Relaxation rate of a birth–death process with mate-limited reproduction

A count n = 0, 1, 2, … rises by one at rate b(n) = 6(n + 1) + 0.25n²/(n + 3) (stimulated and spontaneous emission + mate-limited reproduction) and falls by one at rate d(n) = 0.05n(n − 1)(n − 2) + 12 min(n, 5) (three-body loss + service). Bound the generator's gap Δ, with no cut-off on n.

Bounds are rounded outwards (lower ones down, upper ones up), and the constant B in Hardy's inequality is rounded up. Percentages come from the printed bounds.

For any observable f, the differences f(n+1) − f(n) decay under a tridiagonal matrix whose row n is −d(n), a(n) = b(n) + d(n+1), −b(n+1). Constants drop out, so its lowest level is Δ. A positive trial vector with successive ratios v(n) gives Chen's Barta-type bound Δ ≥ inf κ(n), κ = a(n) − d(n)/v(n−1) − b(n+1)v(n).
With v = 1, κ = (3n⁴ + 18n³ − 110n² − 911n − 1455)/[20(n + 3)(n + 4)] for n ≥ 5, and runs 5.9375, 5.8625, 6.125, 6.70, 7.59, −103/32, −1.725, 31/440, …. Its least value is at n = 5, and gives no bound.
With v = 6/5, κ = (n⁵ + 22n⁴ − 49n³ − 808n² − 828n + 2196)/[120(n + 3)(n + 4)] for n ≥ 5, and runs 3.525, 4.2225, 5.25, 6.64, 8.43, −1.32, −0.57, 0.730, …. Its least value is at n = 5, and gives no bound.

From π(n+1)/π(n) = b(n)/d(n+1), the equilibrium π runs 0.496, 0.248, 0.125, 0.063, 0.031, 0.015, 0.0084, 0.0051, 0.0033, 0.0021, …, with median 1. Hardy's inequality gives Δ ≥ 1/(4B), where B is the largest product of a tail's probability and the resistance Σ1/(πb) between it and the median. From the unrounded π, the largest on each side are 1/b(0) = 1/6 for n = 0 and 0.131 × 0.775 for n ≥ 3. So Δ ≥ 1/(4 × 0.167) ≥ 1.49.

To force κ ≥ x, take p(n) = b(n+1)v(n) from the pivots p(n) = a(n) − x − b(n)d(n)/p(n−1). Long values of b, d and a are shown to five digits, but used unrounded:
n | b | d | a | p at x = 4.8, rounded down | at 4.9, up
0 | 6 | 0 | 18 | 13.2 | 13.1
1 | 12.0625 | 12 | 36.0625 | 20.29 | 20.12
2 | 18.2 | 24 | 54.5 | 28.17 | 27.9
3 | 24.375 | 36.3 | 73.575 | 37.36 | 36.97
4 | 214/7 | 49.2 | 655/7 | 48.51 | 47.99
5 | 36.78125 | 63 | 102.78 | 50.21 | 49.6
6 | 43 | 66 | 113.5 | 52.17 | 51.39
7 | 49.225 | 70.5 | 126.025 | 54.7 | 53.6
8 | 610/11 | 76.8 | 7736/55 | 57.99 | 56.3
9 | 61.6875 | 85.2 | 157.6875 | 62.25 | 59.44
10 | 883/13 | 96 | 4613/26 | 67.87 | 62.83
11 | 4153/56 | 109.5 | 11209/56 | 75.71 | 66.02
12 | 80.4 | 126 | 226.2 | 87.59 | 67.86
13 | 86.641 | 145.8 | 255.84 | – | 64.79
14 | 1579/17 | 169.2 | 9839/34 | – | 41.92
15 | 99.125 | 196.5 | 327.125 | – | −142.4
As p(12) ≥ b(13), continue with v = 1. Then κ(13 + j) − 4.8 ≥ (3j⁴ + 174j³ + 3538j² + 28551j + 67229)/[20(j + 16)(j + 17)] ≥ 0, so Δ ≥ 4.8. The pivot −142.4 shows that a finite block has a level at or below 4.9, so Δ ≤ 4.9.

The same two tests, with x optimized:
pivots kept | tail v | Δ ≥ | Δ ≤ | width over the best upper bound | seconds
3 | 6/5 | none | 9.45 | – | 0.1
6 | 7/6 | none | 6.86 | – | 0.1
9 | 1 | 4.56 | 5.76 | 25% | 0.1
12 | 1 | 4.74 | 5.12 | 7.8% | 0.1
15 | 1 | 4.864 | 4.905 | 0.84% | 0.1
18 | 1 | 4.87534 | 4.8773 | 0.040% | 0.1
21 | 1 | 4.87576 | 4.87581 | 0.0010% | 0.1

So 4.87576 ≤ Δ ≤ 4.87581, a width of 0.0010% of the upper bound. Hardy reaches 31% of that bound. The test function n has ⟨b⟩/Var n ≈ 12.4/2.42, about 1.05 times that bound (uncertified).